Tsirelson's bound for a Bell operator with 5 + 5 observables

Hermitian operators Aᵢ on one system and Bⱼ on another all square to 1. Let E₀ be the least mean of H over all such operators and all states. Does the bound for numbers ±1 still hold?
  (a) H = A₁(B₁ + B₂ + B₃ + B₄) + A₂(B₁ − B₂ + B₃ − B₄) + A₃(B₁ − B₅) + A₄(B₃ − B₅) + A₅(B₄ − B₅)
  (b) H = A₁(2B₁ + B₂ + 2B₃ + 2B₄) + A₂(2B₁ + B₂ + B₃ − B₄) + A₃(B₁ − 2B₅) + A₄(B₃ + 2B₅) + A₅(2B₄ + B₅)
  (c) H = A₁(B₁ + B₂ + B₃ + B₄) + A₂(B₁ + B₂ − B₃ − B₄) + A₃(B₁ + B₅) + A₄(B₃ + B₅) + A₅(B₄ + B₅)

Bounds are rounded outwards (lower ones down, upper ones up). Percentages come from the rounded numbers as printed.

(a) Write H = Σ AᵢCᵢ. With numbers ±1, the best A's give −Σ|Cᵢ|, and B₁ = 1 loses nothing. The signs of the B's give Σ|Cᵢ| = 4 for +++++, 10 for ++++−, 6 for +++−+, 8 for +++−−, 6 for ++−++, 8 for ++−+−, 4 for ++−−+, 2 for ++−−−, 4 for +−+++, 10 for +−++−, 6 for +−+−+, 8 for +−+−−, 2 for +−−++, 4 for +−−+−, 8 for +−−−+, 6 for +−−−−. So classically H ≥ −10.

For operators, with braces for anticommutators,
  C₁² = 4 + {B₁, B₂} + {B₁, B₃} + {B₁, B₄} + {B₂, B₃} + {B₂, B₄} + {B₃, B₄}
  C₂² = 4 − {B₁, B₂} + {B₁, B₃} − {B₁, B₄} − {B₂, B₃} + {B₂, B₄} − {B₃, B₄}
  C₃² = 2 − {B₁, B₅}
  C₄² = 2 − {B₃, B₅}
  C₅² = 2 − {B₄, B₅}
Weights are chosen roughly in proportion to 1/√⟨Cᵢ²⟩ at a numerical minimum of ⟨H⟩. The anticommutators cancel or fit into squares: W = 3C₁² + 4C₂² + 5C₃² + 5C₄² + 5C₅² = 58 − {B₁, B₂} + 7{B₁, B₃} − {B₁, B₄} − 5{B₁, B₅} − {B₂, B₃} + 7{B₂, B₄} − {B₃, B₄} − 5{B₃, B₅} − 5{B₄, B₅} = 110 − [(1/7)(B₁ + 7B₂ + B₃ − 7B₄)² + (1/2)(2B₁ + 2B₃ + 2B₄ + 5B₅)² + (1/2)B₅² + (2/217)(31B₁ − 32B₃)² + (13/31)B₃²] ≤ 110. As ⟨AᵢCᵢ⟩² ≤ ⟨Cᵢ²⟩, Cauchy–Schwarz gives ⟨H⟩² ≤ (1/3 + 1/4 + 1/5 + 1/5 + 1/5)·110 = 781/6, and E₀ ≥ −11.4091.

In a singlet, spin components along unit vectors a and b have the mean product −a·b, so an Aᵢ along Cᵢ gives minus its length. With Pauli matrices Z and X, take B₁ = Z, B₂ = X, B₃ = Z, B₄ = (5/13)Z + (12/13)X, B₅ = −(12/13)Z − (5/13)X. Then
  C₁ = (31/13)Z + (25/13)X, of length √1586/13
  C₂ = (21/13)Z − (25/13)X, of length √1066/13
  C₃ = (25/13)Z + (5/13)X, of length 5√26/13
  C₄ = (25/13)Z + (5/13)X, of length 5√26/13
  C₅ = (17/13)Z + (17/13)X, of length 17√2/13
and ⟨H⟩ ≤ −11.3466, which breaks the classical bound.

Hence −11.4091 ≤ E₀ ≤ −11.3466, a gap of 4.6% of the trial state's violation of the classical bound (11.3466 − 10 = 1.3466).

(b) The signs of the B's give Σ|Cᵢ| = 17 for +++++, 15 for ++++−, 13 for +++−+, 15 for +++−−, 9 for ++−++, 11 for ++−+−, 7 for ++−−+, 13 for ++−−−, 13 for +−+++, 11 for +−++−, 9 for +−+−+, 11 for +−+−−, 7 for +−−++, 9 for +−−+−, 7 for +−−−+, 13 for +−−−−. So classically H ≥ −17.

For operators,
  C₁² = 13 + 2{B₁, B₂} + 4{B₁, B₃} + 4{B₁, B₄} + 2{B₂, B₃} + 2{B₂, B₄} + 4{B₃, B₄}
  C₂² = 7 + 2{B₁, B₂} + 2{B₁, B₃} − 2{B₁, B₄} + {B₂, B₃} − {B₂, B₄} − {B₃, B₄}
  C₃² = 5 − 2{B₁, B₅}
  C₄² = 5 + 2{B₃, B₅}
  C₅² = 5 + 2{B₄, B₅}
Then W = 2C₁² + 4C₂² + 6C₃² + 5C₄² + 4C₅² = 129 + 12{B₁, B₂} + 16{B₁, B₃} − 12{B₁, B₅} + 8{B₂, B₃} + 4{B₃, B₄} + 10{B₃, B₅} + 8{B₄, B₅} = 227 − [(2/5)(−2B₃ + 5B₄ − 4B₅)² + (1/19)(−12B₁ + 19B₂ − 8B₃)² + (2/95)(30B₁ − 33B₃ + 19B₅)² + (2/19)(−2B₁ + B₃)² + (1/19)B₁²] ≤ 227. So ⟨H⟩² ≤ (1/2 + 1/4 + 1/6 + 1/5 + 1/4)·227 = 9307/30, and E₀ ≥ −17.6135.

Take B₁ = Z, B₂ = (12/13)Z + (5/13)X, B₃ = (4/5)Z + (3/5)X, B₄ = (5/13)Z + (12/13)X, B₅ = X. Then
  C₁ = (344/65)Z + (223/65)X, of length √168065/65
  C₂ = (217/65)Z + (4/65)X, of length √47105/65
  C₃ = Z − 2X, of length √5
  C₄ = (4/5)Z + (13/5)X, of length √185/5
  C₅ = (10/13)Z + (37/13)X, of length √1469/13
and ⟨H⟩ ≤ −17.5506, which breaks the classical bound.

Hence −17.6135 ≤ E₀ ≤ −17.5506, a gap of 11% of the trial state's violation of the classical bound (17.5506 − 17 = 0.5506).

(c) The signs of the B's give Σ|Cᵢ| = 10 for +++++, 4 for ++++−, 8 for +++−+, 6 for +++−−, 8 for ++−++, 6 for ++−+−, 6 for ++−−+, 8 for ++−−−, 10 for +−+++, 4 for +−++−, 4 for +−+−+, 2 for +−+−−, 4 for +−−++, 2 for +−−+−, 6 for +−−−+, 8 for +−−−−. So classically H ≥ −10.

For operators,
  C₁² = 4 + {B₁, B₂} + {B₁, B₃} + {B₁, B₄} + {B₂, B₃} + {B₂, B₄} + {B₃, B₄}
  C₂² = 4 + {B₁, B₂} − {B₁, B₃} − {B₁, B₄} − {B₂, B₃} − {B₂, B₄} + {B₃, B₄}
  C₃² = 2 + {B₁, B₅}
  C₄² = 2 + {B₃, B₅}
  C₅² = 2 + {B₄, B₅}
Then W = 3C₁² + 4C₂² + 5C₃² + 5C₄² + 5C₅² = 58 + 7{B₁, B₂} − {B₁, B₃} − {B₁, B₄} + 5{B₁, B₅} − {B₂, B₃} − {B₂, B₄} + 7{B₃, B₄} + 5{B₃, B₅} + 5{B₄, B₅} = 110 − [(1/7)(−7B₁ + 7B₂ + B₃ + B₄)² + (1/2)(2B₁ + 2B₃ + 2B₄ − 5B₅)² + (1/2)B₅² + (2/217)(31B₃ − 32B₄)² + (13/31)B₄²] ≤ 110. So ⟨H⟩² ≤ (1/3 + 1/4 + 1/5 + 1/5 + 1/5)·110 = 781/6, and E₀ ≥ −11.4091.

Take B₁ = Z, B₂ = (4/5)Z + (3/5)X, B₃ = (3/5)Z − (4/5)X, B₄ = (3/5)Z − (4/5)X, B₅ = (4/5)Z − (3/5)X. Then
  C₁ = 3Z − X, of length √10
  C₂ = (3/5)Z + (11/5)X, of length √130/5
  C₃ = (9/5)Z − (3/5)X, of length 3√10/5
  C₄ = (7/5)Z − (7/5)X, of length 7√2/5
  C₅ = (7/5)Z − (7/5)X, of length 7√2/5
and ⟨H⟩ ≤ −11.2997, which breaks the classical bound.

Hence −11.4091 ≤ E₀ ≤ −11.2997, a gap of 8.4% of the trial state's violation of the classical bound (11.2997 − 10 = 1.2997).